Heat-bath dynamics of the Blume–Emery–Griffiths chain

Each site of an infinite chain has a spin +, 0 or −. A configuration's weight has a factor 1/2 for each bond +− or −+ and 1/2 for each spin 0. At rate 1 each site is redrawn given all the others. Bound the generator's gap Δ in equilibrium.

All bounds are rounded outwards (lower ones down, upper ones up). The percentage width comes from the printed bounds, as does the percentage after “at least”, which is rounded down.

Minus the generator is H = Σhᵢ, with projectors hᵢ = 1 − (conditional average over site i). In each context, with a dot for that site, the odds of +:0:− are
4:2:1 in +·+
2:1:1 in +·0 0·+
1:1:1 in +·− −·+
2:1:2 in 0·0
1:1:2 in 0·− −·0
1:2:4 in −·−

Path coupling gives Δ ≥ κ if a one-site difference between two copies always heals faster, by κ, than it spreads. The difference heals at rate 1, and spreads at the total variation by which it shifts a neighbour's law. When the site beyond is +, 0, −, that is:
difference | either side | worst total
+/0 | 3/28, 3/20, 1/6 | 1/3
+/− | 5/21, 1/4, 5/21 | 1/2
0/− | 1/6, 3/20, 3/28 | 1/3
So κ = 1 − 1/2 = 1/2.

On 2 free sites (in parentheses) between fixed ones, the slowest blocks of H are
+(++,+0,+−,0+,00,0−,−+,−0,−−)0 (and 3 more with this spectrum): [[390,−105,−105,−120,0,0,−60,0,0], [−210,525,−105,0,−105,0,0,−105,0], [−210,−105,595,0,0,−140,0,0,−140], [−240,0,0,552,−84,−168,−60,0,0], [0,−210,0,−168,651,−168,0,−105,0], [0,0,−140,−168,−84,532,0,0,−140], [−240,0,0,−120,0,0,675,−105,−210], [0,−210,0,0,−105,0,−105,630,−210], [0,0,−140,0,0,−140,−105,−105,490]]/420, characteristic polynomial x(x − 2)⁴(6720x⁴ − 26880x³ + 39940x² − 26120x + 6341), eigenvalues 0, 0.768, 0.947, 1.05, 1.23, …
0(++,+0,+−,0+,00,0−,−+,−0,−−)0: [[20,−5,−5,−5,0,0,−5,0,0], [−10,27,−5,0,−4,0,0,−8,0], [−10,−5,30,0,0,−5,0,0,−10], [−10,0,0,27,−4,−8,−5,0,0], [0,−8,0,−8,32,−8,0,−8,0], [0,0,−5,−8,−4,27,0,0,−10], [−10,0,0,−5,0,0,30,−5,−10], [0,−8,0,0,−4,0,−5,27,−10], [0,0,−5,0,0,−5,−5,−5,20]]/20, eigenvalues 0, 3/4, 19/20, 21/20, 5/4, …

A short certificate, checked exactly, is M = {h₁,h₂} + ΣᵢΣ_P aᵢ(P) Pᵢ ≥ 0, where h = ΣP, with one projector P for each context:
context | a₁, a₂ | 1 − Σa
+·+, +·−, −·− | 0.23, 0.23 | 0.54
+·0, −·0 | 0.2, 0.26 | 0.54
0·+, 0·0, −·+ | 0.25, 0.21 | 0.54
0·− | 0.26, 0.2 | 0.54
The anticommutators have total weight 1 at distance 1, as in H², and farther terms commute and have products ≥ 0. So the translates of M add up to at most H² − 0.54H, and Δ ≥ 0.54.

The transfer matrix on +, 0, − is [[2,1,1], [2,1,2], [1,1,2]]/2. From (2x − 1)(4x² − 8x − 1) = 0 its top eigenvalue is (2 + √5)/2, with left vector (1, 0.6180, 1) and right (1, 1.236, 1). Unrounded, these give P(++) = 0.1708, P(+0) = 0.1056, P(+−) = 0.0854, P(0+) = 0.1056, P(00) = 0.0652, P(0−) = 0.1056, P(−+) = 0.0854, P(−0) = 0.1056, P(−−) = 0.1708.

Upper bounds. A test function Σₓe^(ikx)uₓ gives Δ ≤ f/S, its Dirichlet form over its variance, per site. Below, [w] is 1 where the string w occurs and 0 elsewhere. For u = spin at k = 0, f sums probability × rate × |change|² over one direction of each move that contributes: +(0→+)+ 0.0403 × 4/7 × 1; +(0→+)0 0.0249 × 1/2 × 1; +(0→+)− 0.0403 × 1/3 × 1; +(−→+)+ 0.0202 × 4/7 × 4; +(−→+)0 0.0249 × 1/2 × 4; +(−→+)− 0.0403 × 1/3 × 4; +(−→0)+ 0.0202 × 2/7 × 1; +(−→0)0 0.0249 × 1/4 × 1; +(−→0)− 0.0403 × 1/3 × 1; 0(0→+)+ 0.0249 × 1/2 × 1; 0(0→+)0 0.0154 × 2/5 × 1; 0(0→+)− 0.0249 × 1/4 × 1; 0(−→+)+ 0.0249 × 1/2 × 4; 0(−→+)0 0.0308 × 2/5 × 4; 0(−→+)− 0.0498 × 1/4 × 4; 0(−→0)+ 0.0249 × 1/4 × 1; 0(−→0)0 0.0308 × 1/5 × 1; 0(−→0)− 0.0498 × 1/4 × 1; −(0→+)+ 0.0403 × 1/3 × 1; −(0→+)0 0.0249 × 1/4 × 1; −(0→+)− 0.0403 × 1/7 × 1; −(−→+)+ 0.0403 × 1/3 × 4; −(−→+)0 0.0498 × 1/4 × 4; −(−→+)− 0.0807 × 1/7 × 4; −(−→0)+ 0.0403 × 1/3 × 1; −(−→0)0 0.0498 × 1/4 × 1; −(−→0)− 0.0807 × 2/7 × 1. S is the Fourier sum of the covariances at all distances, and both come from unrounded values. The best few distinct bounds from each length of string, with k the best multiple of π/2 or π/3 for each u:
u | mean | covariance at distance 0, 1, … | k | S | f | Δ ≤
spin | 0 | 0.724, 0.171, 0.0403 | 0 | 1.17 | 0.647 | 0.553
[+] | 0.362 | 0.231, 0.0399, 0.0102 | 0 | 0.337 | 0.211 | 0.627
[0] | 0.276 | 0.200, −0.0111, 0.000621 | π | 0.2236 | 0.1985 | 0.888
[+] − [0] | 0.0854 | 0.631, 0.0176, 0.0115 | 0 | 0.695 | 0.608 | 0.875
[++] | 0.171 | 0.142, 0.0515, 0.00890 | 0 | 0.2683 | 0.2419 | 0.902
[+0] | 0.106 | 0.0944, −0.0111, 0.000621 | π | 0.118 | 0.161 | 1.37
[+++] | 0.0807 | 0.0741, 0.0316, 0.0115 | 0 | 0.166 | 0.197 | 1.19
[+0+] | 0.0403 | 0.0387, −0.00163, 0.00287 | π | 0.04690 | 0.08164 | 1.75
Optimizing u on 2, 3, 4, 5 sites (6, 18, 54, 162 parameters, 0.1 s) gives Δ ≤ 0.55246, 0.552234, 0.552230, 0.552230 at k = 0.

Lower bounds. Let εₘ be the least nonzero level of m consecutive terms with the worst fixed boundary. Terms more than 1 apart commute, so their products are ≥ 0, and ‖h‖ ≤ 1. Squaring the block and adding its translates, as Knabe did, then gives Δ ≥ (mεₘ − 1)/(m − 1). Gosset and Mozgunov's weights j(m + 1 − j) on the terms give (25/18)(ε₃ − 3/10) at m = 3. More flexibly, a semidefinite program makes Σᵢⱼhᵢhⱼ/(m − |i − j|) − γΣhᵢ/m + Y⊗1 − 1⊗Y ≥ 0 on the block, where Y acts on the excited states of m − 1 terms, within each class of strings that they connect. Over all translates Y cancels and only distant products are missing, so H² ≥ γH and Δ ≥ γ.
m | largest matrix | εₘ ≥ | that boundary | Knabe | Gosset–Mozgunov | unknowns in Y | γ | seconds
2 | 9 | 3/4 | 0…0 | 1/2 | 1/2 | 27 | 0.5458 | 0.05
3 | 27 | 0.6663 | 0…0 | 0.499 | 0.508 | 324 | 0.55165 | 0.1
4 | 81 | 0.6271 | 0…0 | 0.5028 | 0.508 | 3159 | 0.552169 | 8
5 | 243 | 0.6054 | 0…0 | 0.506 | 0.505 | – | not run | 0.3

What mattered at m = 3. Each version of that inequality is limited by a worst block state (uncertified), whose products at distance 0, 1, … add up to about the best γ, in units of its energy. With Y = 0 it has 25, 50, 25% of its energy on successive terms, whereas Y forces equal shares.
version | % of its energy in the leading contexts | products by distance | γ
Y = 0 | 0·0: 19, +·0: 13, 0·+: 13, 0·−: 13, the rest: 40 (100% in all before rounding) | 1.000, −0.501, 0.0003 | 0.499
no products beyond distance 1 | +·+: 12, −·−: 12, +·−: 12, −·+: 12, the rest: 52 | 1.000, −0.451 | 0.5493
full | +·−: 13, −·+: 13, +·+: 11, −·−: 11, the rest: 52 | 1.000, −0.449, 0.0003 | 0.55165

So 0.552169 ≤ Δ ≤ 0.552230, a width of 0.011% of the upper bound. The level ε₅ exceeds Δ by at least 9.6%.